Model of an ion on its second red and first blue sidebands: fourth level of a sector

A doublet (σz = ±1, σ₊ = σ₋† = |↑⟩⟨↓|) couples to an untruncated oscillator a. In units of a's quantum,
H = a†a + 0.5σz + 0.25(a²σ₊ + a†²σ₋) + (a†σ₊ + aσ₋).
Enclose the fourth-lowest eigenvalue E among the states that H connects to |0,↓⟩ (no quanta).

Bounds are rounded outwards (lower ones down, upper ones up). Gaps come from the printed numbers.

a²σ₊ annihilates |0,↓⟩, and a†σ₊ and a†²σ₋ alternately generate |0,↓⟩, |1,↑⟩, |3,↓⟩, |4,↑⟩, |6,↓⟩, …. In this chain d(n) = ⟨n|H|n⟩ and β(n) = ⟨n−1|H|n⟩², counting sites from 0.
|3j,↓⟩: d(2j) = 3j − 0.5, β(2j) = 0.0625(3j)(3j−1).
|3j+1,↑⟩: d(2j+1) = (3j+1) + 0.5 = 3j + 1.5, β(2j+1) = 3j+1.
Thus d = −0.5, 1.5, 2.5, 4.5, 5.5, 7.5, 8.5, 10.5, … and β = 0, 1, 0.375, 4, 1.875, 7, 4.5, 10, ….

For any weight q > 0, a link can lower the energy by at most qψ(n)² + (β/q)ψ(n−1)², by a completed square. So H ≥ diag R, with R(n) = d(n) − q(n) − β(n+1)/q(n+1) and q(0) = 0. For the tail, q(2j) = 0.25(3j) and q(2j+1) = 0.4(3j+1) give
R(2j) = 3j − 0.5 − 0.25(3j) − 2.5 = 2.25j − 3,
R(2j+1) = 3j + 1.5 − 0.4(3j+1) − 0.25(3j+2) = 1.05j + 0.6.
Beyond site 10, R(n) ≥ R(11) = 5.85 ≥ x = 3.135, so there the pivots of H − x, eliminated inwards by p(n) = d(n) − x − β(n+1)/p(n+1), are at least q(n). From q(11) = 6.4, rounding down:
p(10): 11.365 − 16/6.4 → 8.865
p(9): 10.365 − 13.125/8.865 → 8.884
p(8): 8.365 − 13/8.884 → 6.901
p(7): 7.365 − 8.25/6.901 → 6.169
p(6): 5.365 − 10/6.169 → 3.743
p(5): 4.365 − 4.5/3.743 → 3.162
p(4): 2.365 − 7/3.162 → 0.151
p(3): 1.365 − 1.875/0.151 → −11.053
p(2): −0.635 + 4/11.053 → −0.274
p(1): −1.635 + 0.375/0.274 → −0.267
p(0): −3.635 + 1/0.267 → 0.11
With three negative pivots, Sylvester's law of inertia allows at most three levels below x, so E ≥ 3.135.

Cutting the chain after site 10 can only raise each level (Ritz). At x = 3.137, rounding up:
p(10): 11.363 → 11.363
p(9): 10.363 − 13.125/11.363 → 9.208
p(8): 8.363 − 13/9.208 → 6.952
p(7): 7.363 − 8.25/6.952 → 6.177
p(6): 5.363 − 10/6.177 → 3.745
p(5): 4.363 − 4.5/3.745 → 3.162
p(4): 2.363 − 7/3.162 → 0.15
p(3): 1.363 − 1.875/0.15 → −11.137
p(2): −0.637 + 4/11.137 → −0.277
p(1): −1.637 + 0.375/0.277 → −0.283
p(0): −3.637 + 1/0.283 → −0.103
Four are negative, so E < 3.137.

Likewise, with more digits and enough sites to converge, for levels 1 to 5:
level | uncoupled | lower | upper
1 | −0.5 | −0.9359 | −0.9358
2 | 1.5 | 0.9019 | 0.9020
3 | 2.5 | 2.0552 | 2.0553
4 | 4.5 | 3.1359 | 3.1360
5 | 5.5 | 5.0876 | 5.0877
Levels 3 and 4 stay at least 1.08 apart.

Levels 3 to 5 have the mean spacing D ≈ 1.52. Each row is a separate certificate, whose pivots keep more digits than the worked ones.
last site kept | lower (pivots) | upper (chain cut there) | gap/D | time
3 | 1.50 (tail) | 5.77 | 2.8 | 5 ms
4 | 2.70 (tail) | 4.57 | 1.2 | 4 ms
6 | 3.03 | 3.25 | 0.14 | 3 ms
9 | 3.1338 | 3.1367 | 0.0019 | 4 ms
11 | 3.135888 | 3.135938 | 3.3e-5 | 8 ms
14 | 3.135925248 | 3.135925273 | 1.6e-8 | 5 ms
(tail): set by the least R further out.

The uncertified eigenvector's largest weights are 41% on |6,↓⟩, 28% on |7,↑⟩ and 15% on |3,↓⟩, with ⟨a†a⟩ ≈ 6.05 and ⟨σz⟩ ≈ −0.311.